Rydberg blockade on a 17-site patch of the kagome lattice, at detuning Δ = 2

17 atoms sit on a triangular grid of spacing 1 (dots are empty):
 .   .   1   2
   3   .   4
 5   6   7   8
   .   9   .
10  11  12  13
  14   .  15
16  17   .   .
A radius of 1.3 blockades 24 pairs: 1–2, 1–4, 2–4, 3–5, 3–6, 4–7, 4–8, 5–6, 6–7, 6–9, 7–8, 7–9, 9–11, 9–12, 10–11, 10–14, 11–12, 11–14, 12–13, 12–15, 13–15, 14–16, 14–17, 16–17. No such pair may be doubly excited. In units of half the Rabi frequency, H = −Σ σˣᵢ − Δk on the allowed configurations, where k counts excited atoms and Δ = 2. Bound the lowest energy E₀.

Bounds, including those on Hψ/ψ, ⟨k⟩ and the cliques' levels, are rounded outwards (lower ones down, upper ones up). Widths come from the printed bounds.

Keeping the blockade only inside the cliques {1,2,4}, {3,5,6}, {7,8}, {9}, {10,11,14}, {12,13,15}, {16,17} enlarges the space, which can only lower the energy. Each clique is then a superatom whose drive grows as √size, with lowest level −(2 + √(4 + 4×3))/2 = −3, −(2 + √(4 + 4×2))/2 > −2.733 and −(2 + √(4 + 4×1))/2 > −2.415, so E₀ ≥ −4×3 − 2×2.733 − 2.415 = −19.881.

Off-diagonal elements are ≤ 0, so E₀ ≥ min Hψ/ψ for any ψ > 0 (Barta). The N(k) configurations with k excitations leave at most F(k) atoms free to be excited. Take ψ = 1.17ᵏ. Then Hψ/ψ (last column) is lowest for an excited set that leaves the most free:
k | N | such a set | its free atoms | F | −k/1.17 − 2k − 1.17F ≥
0 | 1 | {} | {1…17} | 17 | −19.89
1 | 17 | {1} | {3,5…17} | 14 | −19.24
2 | 112 | {1,8} | {3,5,6,9…17} | 12 | −19.75
3 | 364 | {1,3,8} | {9…17} | 9 | −19.1
4 | 612 | {1,8,10,16} | {3,5,6,9,12,13,15} | 7 | −19.61
5 | 508 | {1,3,8,9,10} | {13,15,16,17} | 4 | −18.96
6 | 180 | {1,3,8,9,10,13} | {16,17} | 2 | −19.47
7 | 16 | {1,3,8,9,10,13,16} | {} | 0 | −19.99
So this ψ gives E₀ ≥ −19.99. From above, ψ = 1.5ᵏ weights the rows by N×2.25ᵏ ≈ 1, 38.3, 567, 4146, 15,685, 29,294, 23,354, 4671. The unrounded weights give ⟨k⟩ ≥ 5.088, so E₀ ≤ −(2 + 2/1.5)⟨k⟩ ≤ −16.96.

Now let ψ be any function of k. Barta gives E₀ ≥ −19.39 if every ratio r(k) = ψ(k+1)/ψ(k) has F(k)r(k) ≤ 19.39 − 2k − k/r(k−1). Rounding each down:
  r(0) = 19.39/17 → 1.14
  r(1) = (19.39 − 2 − 1/1.14)/14 → 1.179
  r(2) = (19.39 − 4 − 2/1.179)/12 → 1.141
  r(3) = (19.39 − 6 − 3/1.141)/9 → 1.195
  r(4) = (19.39 − 8 − 4/1.195)/7 → 1.148
  r(5) = (19.39 − 10 − 5/1.148)/4 → 1.258
  r(6) = (19.39 − 12 − 6/1.258)/2 → 1.31
and finally 19.39 − 14 − 7/1.31 ≈ 0.046 ≥ 0. This is a tridiagonal eigenproblem with squared off-diagonals (k+1)F(k) = 17, 28, 36, 36, 35, 24, 14. Rayleigh's upper bound replaces F(k) by its mean (k+1)N(k+1)/N(k), giving 17, 2²×112/17 ≈ 26.4, 3²×364/112 ≈ 29.3, 4²×612/364 ≈ 26.9, 5²×508/612 ≈ 20.8, 6²×180/508 ≈ 12.8, 7²×16/180 ≈ 4.36.

Or each excited atom brings its own factor:
atoms | neighbours | factor | true occupation ≈
1, 2, 16, 17 | 1: {2,4} | 1.34 | 0.39
3, 5, 13, 15 | 3: {5,6} | 1.31 | 0.39
8, 10 | 8: {4,7} | 1.81 | 0.83
4, 14 | 4: {1,2,7,8} | 0.3 | 0.004
6, 12 | 6: {3,5,7,9} | 0.49 | 0.01
7, 11 | 7: {4,6,8,9} | 0.55 | 0.005
9 | 9: {6,7,11,12} | 1.77 | 0.81
Of the 1810 configurations, none is worse than the first of these three:
  {3,4,9,13,14} excited, none free: −10 − 2/1.31 − 2/0.3 − 1/1.77 ≥ −18.759
  {4,6,12,14} excited, none free: −8 − 2/0.3 − 2/0.49 ≥ −18.749
  {1,3,8,9,13,14} excited, none free: −12 − 1/1.34 − 2/1.31 − 1/1.81 − 1/1.77 − 1/0.3 ≥ −18.724
So E₀ ≥ −18.759, against −19.99 with one factor.

Barta's and Rayleigh's bounds, each optimized separately, with parameters counted after symmetry and widths relative to the 4.2352 that driving provably gains below −14:
  ψ(k), from the two tridiagonal eigenvalues (7 parameters): [−19.3805, −17.0539], 55%
  a factor per excited atom (7 parameters): [−18.6838, −18.2318], 11%
  × a function of k (13 parameters): [−18.4470, −18.2325], 5.1%
  × a factor per free atom (17 parameters, 0.2 s): [−18.2535, −18.2351], 0.43%
  × pair factors at distance 2 in the blockade graph (24 parameters, 0.2 s): [−18.2462, −18.2351], 0.26%
  eigenvector (all 1810 configurations): [−18.2353, −18.2352]

Eigenvectors also give E₀ ≥ −16.8565 at Δ = 1.75 and −19.6643 at 2.25. By concavity in Δ, the ground state's ⟨k⟩ lies between 4(18.2352 − 16.8565) = 5.5148 and 4(19.6643 − 18.2352) = 5.7164.